Pairing of 7 active spin-½ fermions in an evenly spaced ladder of 4-fold levels: quasi-spin bounds

The model keeps four levels at ε = 0, 1, 2, 3 (in model units), with room for 2, 2, 2, 2 time-reversed pairs. Of the 7 spin-½ fermions, one in level 2 stays unpaired (seniority 1), and its fixed energy 1 is left out. With p_j pairs in level j, and S₊ = Σ S_j₊ creating a pair in any state,
H = 2 p₂ + 4 p₃ + 6 p₄ − G S₊S₋, G = 0.2.
Bound the lowest energy E in this sector.

Bounds are rounded outwards (lower ones down, upper ones up), and the terms that go into them to the safe side. Gaps come from the printed numbers, unless stated otherwise.

Blocking leaves Ω = 2, 1, 2, 2 places for 3 pairs. The levels are quasi-spins 1, 1/2, 1, 1, with S_j₊S_j₋ = p_j(Ω_j − p_j + 1). The Fermi sea p = (2, 1, 0, 0) gives E ≤ 2 − 0.2·(2·1 + 1·1) = 1.4. The total quasi-spin is ≤ 7/2, so its Casimir gives S₊S₋ ≤ 3·5 = 15 and E ≥ 2 − 0.2·15 = −1. The state φ that attains 15 fills each level to 3/7, and has energy (3/7)·22 − 3 ≤ 6.4286.

Cauchy–Schwarz. With weights w = 0.46, 0.3, 0.15, 0.09 of sum 1, S₊S₋ ≤ Σ S_j₊S_j₋/w_j, so H ≥ Σ f_j(p_j) with convex f_j:
f₁ = −(0.2/0.46) p(3 − p), increments −0.8696, 0
f₂ = 2 p − (0.2/0.3) p(2 − p), increments 1.3333
f₃ = 4 p − (0.2/0.15) p(3 − p), increments 1.3333, 4.0000
f₄ = 6 p − (0.2/0.09) p(3 − p), increments 1.5556, 6.0000
The 3 smallest increments end at 1.3333 (next: 1.3333) and give p = (2, 1, 0, 0), so E ≥ −0.86957 + 1.33333 + 0 + 0 ≥ 0.4637.

Two-level pieces. Write H as a sum of three pieces, each with one step of the spectrum and a share of G, so that E is at least the sum of their minima. With q pairs above level k, a piece is tridiagonal in q, for two quasi-spins that Perron–Frobenius makes maximal.
k | piece | quasi-spins | q | lowest ≥
1 | 2 q − 0.024 S₊S₋ | 1, 5/2 | 1 to 3 | 1.82722
2 | 2 q − 0.174 S₊S₋ | 3/2, 2 | 0 to 3 | −0.82414
3 | 2 q − 0.002 S₊S₋ | 5/2, 1 | 0 to 2 | −0.01804
Piece 1 has diagonal (1.832, 3.76, 5.784) and off-diagonal −0.024·(4, √18). Shifted by −1.82722, its pivots are 0.00478, 0.00475, 1.8 > 0.
Piece 2 has diagonal (−0.522, 0.608, 2.434, 4.956) and off-diagonal −0.174·(√12, √24, √18). Shifted by 0.82414, its pivots are 0.302, 0.230, 0.0945, 0.011 > 0.
Piece 3 has diagonal (−0.018, 1.98, 3.986) and off-diagonal −0.002·(√18, 4). Shifted by 0.01804, its pivots are 4.00×10⁻⁵, 0.198, 4.0 > 0.
Summing all three, E ≥ 0.9850.

Barta. No off-diagonal element of H is positive, so E is at least the least local energy Hψ/ψ of any ψ > 0. With the amplitude Π x_j^p_j on each placement of the 3 pairs, Hψ/ψ = Σ 2ε_j p_j − G[3 + (Σ p_j/x_j)(Σ (Ω_j − p_j) x_j)]. For x = 1, 1, 0.18, 0.12, the five lowest of the 13 fillings p and the highest are
(2, 1, 0, 0): 2 − 0.2·(3 + 3·0.6) ≥ 1.0400
(2, 0, 1, 0): 4 − 0.2·(3 + 7.55556·1.42) ≥ 1.2542
(0, 0, 1, 2): 16 − 0.2·(3 + 22.22223·3.18) ≥ 1.2666
(0, 0, 2, 1): 14 − 0.2·(3 + 19.44445·3.12) ≥ 1.2666
(1, 0, 2, 0): 8 − 0.2·(3 + 12.11112·2.24) ≥ 1.9742
(0, 1, 0, 2): 14 − 0.2·(3 + 17.66667·2.36) ≥ 5.0613
So E ≥ 1.0400.

Pair vibrations (RPA). Close the lowest two levels, with three pairs and energy 2. Let b = S_j₋/√Ω_j above and S_j₊/√Ω_j below. Then b†b is at most the number of excitations and [b, b†] ≤ 1, so Bogoliubov's sum of squares for true bosons, if stable, still bounds H from below. The modes solve
2/z + 1/(z − 2) + 2/(4 − z) + 2/(6 − z) = 1/0.2.
At z = 2.42643 the left side is at most 0.82426 + 2.34506 + 1.27100 + 0.55967 < 1/0.2, so this chemical potential is stable, and the roots below that are ≤ 0.42404 and 2.42643. Their shifts from the closed levels give the zero-point energy, so E ≥ 2 − (0.42404 − 0) − (2.42643 − 2) ≥ 1.1495.

The projected BCS state (S₁₊ + 0.54 S₂₊ + 0.07 S₃₊ + 0.041 S₄₊)³|blocked⟩/3! has a squared norm of about 0.313, the t³ coefficient of (1 + t)² (1 + 0.2916 t) (1 + 0.0049 t)² (1 + 0.001681 t)². It has ⟨p⟩ ≈ 1.97, 0.958, 0.0502, 0.0173 and, from unrounded values, Σ 2ε_j⟨p_j⟩ ≤ 2.219816 and ⟨S₊S₋⟩ ≥ 4.945591, so E ≤ 2.219816 − 0.2·4.945591 ≤ 1.23070. Barta's least and greatest local energies Hψ/ψ for a converged ψ > 0 (13 components, 10 ms) give 1.22860 ≤ E ≤ 1.22861, with ⟨p⟩ ≈ 1.97, 0.955, 0.0533, 0.0171. That upper bound is a gain of 0.17139 on the sea, of which this projected state misses 1.2%.

The column G = 0.2 gives the gap from each lower bound above to 1.22861, as a share of that gain. The other two use their own gains, and retuned, unrounded bounds.
method | G = 0.05 | G = 0.2 | G = 0.8 | time
Casimir | 6962% | 1300% | 133% | <1 ms
Cauchy–Schwarz | 1827% | 446% | 104% | 40 ms
two-level pieces | 102% | 142% | 16% | 50 ms
Barta | 159% | 110% | 13% | 20 ms
bosons | 3.9% | 46% | 78% | 40 ms